Size consistency of a 2-RDM bound: the π and unpaired electrons of the radical cation of cyclopropanone with its C3–C4 bond stretched to 2.30 Å, far from a copy

A. C₃H₄O⁺, the radical cation of cyclopropanone (SMILES O=C1CC1, with its heavy atoms numbered from the left), with its C3–C4 bond stretched from 1.48 to 2.30 Å. Bond lengths in Å: O–C2 1.18. We keep 3 electrons in 3 localized ROHF/6-31G orbitals of the doublet, and freeze the other 26. Filled in the mean field: 1 = π(O–C2). Half filled: 2 = π(C3–C4). Empty: 3 = π*(O–C2).

B is a copy of A, with orbitals 4, 5 and 6.

H = Σ h_pq E_pq + ½ Σ (pq|rs)(E_pq E_rs − δ_qr E_ps), where E_pq = a_p†a_q + b_p†b_q, and a and b annihilate up and down electrons. Our bounds are for this finite model, defined by these rounded integrals, with h_pq = h_qp, (pq|rs) = (qp|rs) = (rs|pq) and all others zero. All energies are in millihartree.
h11 = −1604, h22 = −1142, h33 = −1191, h44 = −1604, h55 = −1142, h66 = −1191, h12 = 11, h13 = −45, h23 = 33, h45 = 11, h46 = −45, h56 = 33
(11|11) = 566, (11|22) = 262, (11|33) = 543, (22|22) = 431, (22|33) = 287, (33|33) = 570, (44|44) = 566, (44|55) = 262, (44|66) = 543, (55|55) = 431, (55|66) = 287, (66|66) = 570
(12|12) = 5, (13|13) = 171, (23|23) = 6, (45|45) = 5, (46|46) = 171, (56|56) = 6
(11|12) = −22, (11|13) = 77, (11|23) = −26, (22|12) = 11, (22|13) = −30, (22|23) = 17, (33|12) = −13, (33|13) = 6, (33|23) = −22, (44|45) = −22, (44|46) = 77, (44|56) = −26, (55|45) = 11, (55|46) = −30, (55|56) = 17, (66|45) = −13, (66|46) = 6, (66|56) = −22
(12|13) = −19, (12|23) = 3, (13|23) = −11, (45|46) = −19, (45|56) = 3, (46|56) = −11

A and B are so far apart that they don't interact, but we treat them as one system, with one electron removed, so N = 5. Does the error of a lower bound add over the two, and how cheaply can we bound the energy E of the lowest doublet to within 0.7, using no density matrix that covers a whole molecule? The variational 2-RDM (two-electron reduced density matrix) lower bound, or bootstrap, is a semidefinite program. Its unknowns are the one- and two-body moments (expectation values), and it minimizes ⟨H⟩ under conditions that the true state meets. The moments that it finds, the minimizer, need not be those of any state. They can be taken real, and averaged over spin rotations, the changes of orbitals' signs that leave H unchanged and a common phase of A's orbitals. For an open shell, averaging over rotations makes the program smaller but the bound weaker. We start with the sum rules ⟨N⟩ = 5, ⟨E_pq N⟩ = 5⟨E_pq⟩ and ⟨S²⟩ = ¾, and with ⟨O†O⟩ ≥ 0 for every O that removes two electrons (the P condition), adds two (Q) or moves one (G). At each step we try further conditions, going on to larger ones, up to a limit, if none gains much. We shortlist them by their results, and from that list keep the cheapest that meets the target, or else the cheapest that gains at least half as much as the best.

For orbital 1, say, α1 = a1†a1, β1 = b1†b1, α1′ = 1 − α1, n1 = E11, m1 = 2 − n1, q1 = n1 − 1, S1 is its spin, and z1, s1 and d1 project on zero, single and double occupation. A configuration lists the number of electrons in each orbital. The upper bound comes from a trial state, here an equal mixture of the two degenerate lowest doublet eigenvectors, at −5981.93. Its main configurations, with their weights rounded down, are 210200 45.4%, 200210 45.4%, 002210 1.8%, 210002 1.8%, 012200 1.6%, 200012 1.6%. Numbers are computed in floating point unless they are called proved. Proved bounds are rounded outwards. Unproved energies and gains can be off by 1 in their last digit, as we round them so that they add up. Working uses the printed numbers, an expectation value given without working uses the unrounded moments, and a 0 may be a small number rounded.

The best way to share the electrons is A with 2 electrons and spin 0, at −2683.29, and B with 3 electrons and spin ½, at −3298.64, or the reverse. On each alone, P, Q and G leave gaps of 0.00 and 0.02, which add up to 0.02. H has no terms that link A and B, so equally good minimizers can differ in the moments that do, and a difference or violation there may cost no energy.

Step 1. P, Q and G give −6015.71, which leaves a gap of 33.78. We show a few of the moments, rounded, in units of 10⁻³. We mostly pick ones that differ a lot from the trial state's, or that a test below depends on.
moment | meaning | trial state | minimizer
s5 | π(C3–C4) of B singly occupied | 504 | 543
m1n6 | holes in π(O–C2) of A times electrons in π*(O–C2) of B | 7 | 144
m4q5 | holes in π(O–C2) of B times excess electrons in π(C3–C4) of B | −41 | 30
n3m4 | electrons in π*(O–C2) of A times holes in π(O–C2) of B | 7 | 144
q5n6 | excess electrons in π(C3–C4) of B times electrons in π*(O–C2) of B | −42 | −69
E21 | an electron from π(O–C2) of A to π(C3–C4) of A | 52 | 109
E54 | an electron from π(O–C2) of B to π(C3–C4) of B | 52 | 109
Against the trial state, the minimizer changes the terms of H that move no electrons by −26.5. Among the others, it saves most on moving an electron from π(O–C2) of A to π(C3–C4) of A (−2.8), then an electron from π(O–C2) of B to π(C3–C4) of B (−2.8).

From the trial state to the minimizer, A's mean number of electrons goes 2.5000 → 2.5000, its variance 0.2500 → 0.0712 and its squared spin 0.3750 → 0.3499. A's energy changes by −16.89, and B's by −16.89.

At each step we separately build a bound on each molecule's own energy, and may reserve a numbered test for one of them, even if other kinds of test promise more. To find the other numbered tests, we scan thousands of simple inequalities at the minimizer, and pick a few that it breaks, favouring short ones with a large estimated gain. For contrast, we sometimes add one that it meets.

(1) An odd number of electrons in π(O–C2) of B and π*(O–C2) of B leaves a net spin. With Y = m4 − 2 q5 − n6 − 1 and T = S4 − S6, Y + 2Tz is odd, so its square is at least 1, and averaging over rotations gives 3Y² + 4T² ≥ 3.
⟨Y²⟩ = ⟨5 − m4 + 4 q5 + 3 n6 + 2 z4 − 4 s5 + 2 d6 − 4 m4q5 − 2 m4n6 + 4 q5n6⟩ = 5000 − 128 + 4(−456) + 3(84) + 2(49) − 4(543) + 2(39) − 4(30) − 2(162) + 4(−69) = 584
⟨T²⟩ = ⟨¾ s4 + ¾ s6 − 2 S4·S6⟩ = ¾(31) + ¾(6) − 2(−3) ≈ 34
⟨3Y² + 4T² − 3⟩ = 3(584) + 4(34) − 3000 = −1112, which is impossible. The trial state gives 58.

(2) X = m4 − q5 − n6, or 3 less the electrons in molecule B, takes integer values, so X² ≥ X.
⟨X⟩ = ⟨m4 − q5 − n6⟩ = 128 − (−456) − 84 = 500
⟨X²⟩ = ⟨1 + m4 + n6 + 2 z4 − s5 + 2 d6 − 2 m4q5 − 2 m4n6 + 2 q5n6⟩ = 1000 + 128 + 84 + 2(49) − 543 + 2(39) − 2(30) − 2(162) + 2(−69) = 323
⟨½X(X − 1)⟩ = ½(323) − ½(500) = −88.5, which is impossible. The trial state gives 0.

(3) Let F be the part of H on molecule B.
Diagonalizing it for each number of electrons and spin that can occur there, and rounding down to eighths, shows that F is at least: (0, 0) 0, (1, ½) −1609.375, (2, 0) −2683.375, (2, 1) −2509.375, (3, ½) −3298.75, (3, 3/2) −3027, (4, 0) −3489.875, (4, 1) −3262.5, (5, ½) −3166.375, (6, 0) −2303.
With X = n4 + n5 + n6 − 3, it follows that F ≥ L = −3298.75 − 615 X. This is a subsystem constraint.
As plain numbers, the minimizer has ⟨F⟩ = −3007.85 and ⟨X⟩ = −0.5, so ⟨F − L⟩ = −3007.85 + 3298.75 + 615(−0.5) = −16.6, which is impossible. The trial state gives 0.29.

Erdahl's T1 condition is ⟨O†O + OO†⟩ ≥ 0 for any sum O of products of three annihilators. The three-body terms cancel. Braces limit O to some orbitals. Three sets in braces give the orbitals for each of O's three factors. Doublet or quartet limits O to that spin. We can ask that a few orbitals have a positive reduced density matrix, with only the electron numbers and spins that the other orbitals can complete. Its higher moments are new unknowns, shared with any other condition on those orbitals.
A condition's cost is its number of Lagrange multipliers: one for an equation or inequality, and r(r + 1)/2 for each spin block with r rows, which makes 2034 for P, Q and G. Its least eigenvalue is that of its matrix at the current minimizer, in the moments' units, with a row for each distinct product of operators. Its gain is the rise in the bound when we add it and solve again. A density matrix has a row for each allowed state. Higher moments are chosen to make the least eigenvalue as large as possible, even where kept conditions share them.
We usually include T1 or T2 on one whole molecule, drawn at random. To search for good orbitals for another condition, we estimate the gains of many choices, solve with up to three of the most promising, and list the best. Other candidates may just take the orbitals of a numbered test. In all we solve with 15 conditions, and list 9.
condition | cost | least eigenvalue | gain
(1) alone | 1 | – | 18.63
(3) alone | 1 | – | 16.46
(2) alone | 1 | – | 31.53
doublet T1 on {4}{4,5}{5,6} | 15 | −28 | 4.79
T1 on {4}{4,5}{5,6} | 16 | −28 | 7.06
(2) for every choice of orbitals | 20 | – | 31.53
T1 on {1,2,3} | 37 | −29 | 8.79
(1) for every choice of orbitals | 60 | – | 26.12
density matrix of {2,4,6} | 104 | −1.7 | 4.35
We keep (2) alone, and the gap falls to 2.25.

Step 2. The unit is now 10⁻⁴.
moment | meaning | trial state | minimizer
m4n6 | holes in π(O–C2) of B times electrons in π*(O–C2) of B | 1561 | 1637
n3q5 | electrons in π*(O–C2) of A times excess electrons in π(C3–C4) of B | −364 | −15
q2n6 | excess electrons in π(C3–C4) of A times electrons in π*(O–C2) of B | −364 | −15
q2q5 | excess electrons in π(C3–C4) of A times excess electrons in π(C3–C4) of B | −6 | −34
E31² | a pair from π(O–C2) of A to π*(O–C2) of A | −3753 | −3824

A's mean number of electrons goes 2.5000 → 2.5000, its variance 0.2500 → 0.2500 and its squared spin 0.3750 → 0.3674. A's energy changes by −1.126, and B's by −1.126.

(4) X = −q2 − q5, or 2 less the electrons in π(C3–C4) of A and π(C3–C4) of B, takes integer values, so X² ≥ X.
⟨X⟩ = ⟨−q2 − q5⟩ = −(−4937) − (−4937) = 9874
⟨X²⟩ = ⟨2 − s2 − s5 + 2 q2q5⟩ = 20000 − 5057 − 5057 + 2(−34) = 9818
⟨½X(X − 1)⟩ = ½(9818) − ½(9874) = −28, which is impossible. The trial state gives 4.

(5) An odd number of electrons in π(O–C2) of A and π*(O–C2) of A leaves a net spin. With Y = m1 − n3 + 2 m4 − 2 n6 − 1 and T = S1 + S3, Y + 2Tz is odd, so 3Y² + 4T² ≥ 3.
⟨Y²⟩ = ⟨1 − m1 + 3 n3 + 8 n6 + 2 z1 + 2 d3 + 8 z4 + 8 d6 − 2 m1n3 + 4 m1m4 − 4 m1n6 − 4 n3m4 + 4 n3n6 − 8 m4n6⟩ = 10000 − 900 + 3(837) + 8(837) + 2(410) + 2(386) + 8(410) + 8(386) − 2(1637) + 4(56) − 4(61) − 4(61) + 4(45) − 8(1637) = 9813
⟨T²⟩ = ⟨¾ s1 + ¾ s3 + 2 S1·S3⟩ = ¾(80) + ¾(65) + 2(−28) ≈ 53
⟨3Y² + 4T² − 3⟩ = 3(9813) + 4(53) − 30000 = −349, which is impossible. The trial state gives 70. Mixing in 349/419 ≈ 83% of the trial state would repair it, so alone it can close at most that much of the gap.

T2 is like T1, but for products of a creator followed by two annihilators.
We solve with 12 conditions, and list 6.
condition | cost | least eigenvalue | gain
(4) alone | 1 | – | 0.09
(5) alone | 1 | – | 0.07
doublet T1 on {1,2,3} | 36 | −12 | 0.21
T1 on {1,2,3} | 37 | −13 | 0.22
density matrix of {2,4,6} | 104 | −6.7 | 0.25
T2 on {4,5,6} | 423 | −51 | 0.50
We keep the density matrix of {2,4,6}, and the gap falls to 2.00.

Step 3.
moment | meaning | trial state | minimizer
q2 | excess electrons in π(C3–C4) of A | −4954 | −2902
s2 | π(C3–C4) of A singly occupied | 5036 | 7094
n3m4 | electrons in π*(O–C2) of A times holes in π(O–C2) of B | 68 | 534
S3·S5 | spin correlation of π*(O–C2) of A and π(C3–C4) of B | 0 | 79
E64 | an electron from π(O–C2) of B to π*(O–C2) of B | −642 | −741

A's mean number of electrons goes 2.5000 → 2.7049, its variance 0.2500 → 0.2080 and its squared spin 0.3750 → 0.5246. A's energy changes by −127.466, and B's by +125.464.

(6) The spin of π(C3–C4) of B can couple to π*(O–C2) of A only while that holds one electron, and S3·S5 is −¾ in a singlet and ¼ in a triplet. So S3·S5 ≤ ¼ s3.
⟨¼ s3 − S3·S5⟩ = ¼(49) − 79 ≈ −67, which is impossible. The trial state gives 15.9. So alone it can close at most 67/82.9 ≈ 81% of the gap.

(7) An odd number of electrons in π(O–C2) of A, π*(O–C2) of A and π(O–C2) of B leaves a net spin. With Y = m1 − n3 + m4 − 1 and T = S1 + S3 + S4, Y + 2Tz is odd, so 3Y² + 4T² ≥ 3.
⟨Y²⟩ = ⟨1 − m1 + 3 n3 − m4 + 2 z1 + 2 d3 + 2 z4 − 2 m1n3 + 2 m1m4 − 2 n3m4⟩ = 10000 − 869 + 3(820) − 915 + 2(410) + 2(386) + 2(408) − 2(1615) + 2(361) − 2(534) = 9508
⟨T²⟩ = ⟨¾ s1 + ¾ s3 + ¾ s4 + 2 S1·S3 + 2 S1·S4 + 2 S3·S4⟩ = ¾(49) + ¾(49) + ¾(99) + 2(−18) + 2(−2) + 2(−4) ≈ 100
⟨3Y² + 4T² − 3⟩ = 3(9508) + 4(100) − 30000 = −1076, which is impossible. The trial state gives 42.

The Brillouin conditions are ⟨[H, E_pq]⟩ = 0, which holds in any eigenstate.
We solve with 14 conditions, and list 10.
condition | cost | least eigenvalue | gain
(6) alone | 1 | – | 0.00
(7) alone | 1 | – | 0.17
T1 on {1}{3}{4} | 4 | −45 | 0.19
doublet T1 on {3}{4}{1,3} | 6 | −39 | 0.14
Brillouin conditions | 15 | – | 0.00
(6) for every choice of orbitals | 30 | – | 0.00
T1 on {1,2,3} | 37 | −18 | 0.19
density matrix of {1,3,4} | 104 | −4.1 | 0.19
density matrix of {1,3,5} | 104 | −13 | 0.50
T2 on {1,2,3} | 423 | −102 | 0.78
We keep the density matrix of {1,3,5}, and the gap falls to 1.50.

Step 4.
moment | meaning | trial state | minimizer
m1n3 | holes in π(O–C2) of A times electrons in π*(O–C2) of A | 1561 | 1595
m1n6 | holes in π(O–C2) of A times electrons in π*(O–C2) of B | 68 | 615
n3m4 | electrons in π*(O–C2) of A times holes in π(O–C2) of B | 68 | 615
n3n6 | electrons in π*(O–C2) of A times electrons in π*(O–C2) of B | 64 | 809
E21 | an electron from π(O–C2) of A to π(C3–C4) of A | 518 | 658
Against the trial state, the minimizer changes the terms of H that move no electrons by +1.10. Among the others, it saves most on moving an electron from π(O–C2) of A to π(C3–C4) of A (−0.75), then an electron from π(O–C2) of B to π(C3–C4) of B (−0.75), then a pair from π(O–C2) of A to π*(O–C2) of A (−0.54).

A's mean number of electrons goes 2.5000 → 2.5000, its variance 0.2500 → 0.2500 and its squared spin 0.3750 → 0.3707. A's energy changes by −0.75, and B's by −0.75.

(8) Let T = S4 + S5 + S6, the spin of molecule B, and X = s5 − s4 − s6. If just 5 is singly occupied, X = 1 and a spin is left over, so T² ≥ ¾. Otherwise X ≤ 0. So T² ≥ ¾X.
⟨T² − ¾X⟩ = ⟨(3/2) s4 + (3/2) s6 + 2 S4·S5 + 2 S4·S6 + 2 S5·S6⟩ = (3/2)(84) + (3/2)(63) + 2(−75) + 2(−29) + 2(6) = 24.5, so it holds. The trial state gives 76.

(9) An odd number of electrons in π(O–C2) of A, π*(O–C2) of A and π(O–C2) of B leaves a net spin. With Y = m1 − n3 + m4 − 1 and T = S1 + S3 − S4, Y + 2Tz is odd, so 3Y² + 4T² ≥ 3.
⟨Y²⟩ = ⟨1 − m1 + 3 n3 − m4 + 2 z1 + 2 d3 + 2 z4 − 2 m1n3 + 2 m1m4 − 2 n3m4⟩ = 10000 − 889 + 3(821) − 889 + 2(402) + 2(379) + 2(402) − 2(1595) + 2(401) − 2(615) = 9433
⟨T²⟩ = ⟨¾ s1 + ¾ s3 + ¾ s4 + 2 S1·S3 − 2 S1·S4 − 2 S3·S4⟩ = ¾(84) + ¾(63) + ¾(84) + 2(−29) − 2(12) − 2(−6) ≈ 103
⟨3Y² + 4T² − 3⟩ = 3(9433) + 4(103) − 30000 = −1289, which is impossible. The trial state gives 42.

(10) This tests the spins and occupations of π(O–C2) of A, π*(O–C2) of A and π(O–C2) of B with the T1 operators u = a1b3a4 and v = b1a3a4, writing (u,v) for ⟨u†v + vu†⟩.
(u,u) = ⟨α1β3α4 + α1′β3′α4′⟩ = ⟨½ n3 − ¼ m1n3 + ¼ m1m4 − ¼ n3m4 − ⅓ S1·S3 + ⅓ S1·S4 − ⅓ S3·S4⟩ = ½(821) − ¼(1595) + ¼(401) − ¼(615) − ⅓(−29) + ⅓(12) − ⅓(−6) ≈ −26.1, which is already impossible
(v,v) = ⟨β1α3α4 + β1′α3′α4′⟩ = ⟨½ n3 − ¼ m1n3 + ¼ m1m4 − ¼ n3m4 − ⅓ S1·S3 − ⅓ S1·S4 + ⅓ S3·S4⟩ = ½(821) − ¼(1595) + ¼(401) − ¼(615) − ⅓(−29) − ⅓(12) + ⅓(−6) ≈ −38, which is already impossible
(u,v) = ⟨−a1†b3†b1a3⟩ = ⟨⅔ S1·S3⟩ = ⅔(−29) ≈ −19.3
For O = u + v, (O,O) = −26.1 + (−38) + 2(−19.3) ≈ −103, which is impossible. The trial state gives 3.5.

We solve with 16 conditions, and list 10.
condition | cost | least eigenvalue | gain
(10) alone | 1 | – | 0.16
(9) alone | 1 | – | 0.14
(10) with any coefficients | 3 | −53 | 0.16
Brillouin conditions | 15 | – | 0.06
T1 on {1}{4}{3,4,6} | 18 | −62 | 0.43
T1 on {1,3,4} | 37 | −62 | 0.16
density matrix of {1,3,4} | 104 | −5.6 | 0.20
density matrix of {3,4,6} | 104 | −10 | 0.26
doublet T1 on {4}{1,6}{1,3,4,5,6} | 105 | −65 | 0.37
T2 on {1,2,3} | 423 | −39 | 0.37
The last addition has raised the gain of the Brillouin conditions from 0.00 to 0.06. We keep T1 on {1}{4}{3,4,6}, and the gap falls to 1.07.

Step 5.
moment | meaning | trial state | minimizer
n3m4 | electrons in π*(O–C2) of A times holes in π(O–C2) of B | 68 | 674
n3n6 | electrons in π*(O–C2) of A times electrons in π*(O–C2) of B | 64 | 674
E21 | an electron from π(O–C2) of A to π(C3–C4) of A | 518 | 685
E54 | an electron from π(O–C2) of B to π(C3–C4) of B | 518 | 685
E32m4 | an electron from π(C3–C4) of A to π*(O–C2) of A, times holes in π(O–C2) of B | −8 | 56

A's mean number of electrons goes 2.5000 → 2.5000, its variance 0.2500 → 0.2500 and its squared spin 0.3750 → 0.3704. A's energy changes by −0.534, and B's by −0.534.

(11) This tests the amplitude for moving an electron from π(C3–C4) of B to π*(O–C2) of B with the T1 operators u = b2a4a6, v = b3a4a6 and w = b2a4a5.
(u,u) = ⟨β2α4α6 + β2′α4′α6′⟩ = ⟨¼ m4 + ¼ n6 − ¼ q2m4 + ¼ q2n6 − ¼ m4n6 − ⅓ S2·S4 − ⅓ S2·S6 + ⅓ S4·S6⟩ = 16
(v,v) = ⟨β3α4α6 + β3′α4′α6′⟩ = ⟨½ m4 − ¼ n3m4 + ¼ n3n6 − ¼ m4n6 − ⅓ S3·S4 − ⅓ S3·S6 + ⅓ S4·S6⟩ = 31
(w,w) = ⟨β2α4α5 + β2′α4′α5′⟩ = ⟨¼ + ¼ q2 + ¼ q5 − ¼ q2m4 + ¼ q2q5 − ¼ m4q5 − ⅓ S2·S4 − ⅓ S2·S5 + ⅓ S4·S5⟩ = 199
(u,v) = ⟨−b3†b2α4′ + b3†b2α6⟩ = ⟨−⅓ E32m4 + ⅓ E32n6 + ⅙ E34E42 + ⅙ E62E36⟩ = −25
(u,w) = ⟨a6†a5β2 − a6†a5α4′⟩ = ⟨⅓ E65 + ⅓ E65q2 − ⅙ E65m4 + ⅙ E25E62 − ⅙ E64E45⟩ = 68
(v,w) = ⟨a6†b3†b2a5⟩ = ⟨⅓ E32E65 + ⅙ E62E35⟩ = 1
For O = 4u + 2v − w, (O,O) = 16(16) + 4(31) + 199 + 16(−25) − 8(68) − 4(1) = −369, which is impossible. The trial state gives 177. So alone it can close at most 369/546 ≈ 68% of the gap.

T2′ extends T2 by letting each of its two squares add its own single annihilators, on any of the same orbitals, to O.
We solve with 33 conditions, and list 12. From a long list like this one we also drop some at random, but never the best of all.
condition | cost | least eigenvalue | gain
(11) alone | 1 | – | 0.02
T1 on {4,5,6} | 37 | −23 | 0.20
T1 on {1,2,3} | 37 | −23 | 0.20
T1 on {4}{2,3}{5,6} | 46 | −47 | 0.03
density matrices of {1,3,6} and {3,4,6} | 208 | −11 | 0.01
T2′ on {4,5,6}†{6}{4,5,6} | 252 | −17 | 0.09
T1 on {1,2}{2,3}{1,3,5,6} | 281 | −57 | 0.23
T2 on {1,2,3} | 423 | −26 | 0.23
T1 on {1,2,3,5,6} | 875 | −60 | 0.23
T2′ on {1,2,4,5,6}†{3,6}{4,5} | 1588 | −85 | 0.12
all of T1 | 2695 | −88 | 0.54
quartet T2 on {2,3,4,5,6}†{1,3,4,5,6}{2,3,4,5,6} | 2850 | −65 | 0.19
We keep all of T1, and the gap falls to 0.53.

In place of our additions, the density matrices of {1,2,3} and {4,5,6} would treat each molecule exactly, cost 208 and leave 0.00. Since H conserves A's number of electrons, we could also fix it with further sum rules, and take the least of the bounds for all possible numbers. For those nearest the trial state's, P, Q and G alone then give −5099.10 for 1, −5981.95 for 2, −5981.95 for 3 and −5099.10 for 4.

Our five additions cost 2922, and meet the target. Leaving out each addition in turn would lose 13.48, 0.88, 0.88, 0.00 and 0.54. So T1 on {1}{4}{3,4,6}, the costliest that the target can spare, could now be dropped, which would save 18 and leave a gap of 0.53. For comparison, P, Q and G would leave 16.37 with all of T1 at a cost of 2695, or 24.24 with all of T2′ at a cost of 30201.

For the member of the multiplet with Sz = S, which S₊ annihilates, instead of the average over rotations, P, Q and G alone would cost 5772 and leave an energy gap of 30.67.

For the conditions that we kept, the Lagrange multipliers write H as a constant plus terms with nonnegative expectation values (a sum-of-squares certificate, too long to print). Rounding them and the trial state, checking in exact arithmetic and rounding the result outwards proves −5982.46 ≤ E ≤ −5981.92.
Evaluating the certificate in the trial state shows where the remaining gap is, rounded so as to add up: 0.03 in P, 0.26 in G, 0.08 in the density matrix of {2,4,6}, 0.07 in the density matrix of {1,3,5} and 0.09 in all of T1. The other conditions have under 0.01 each.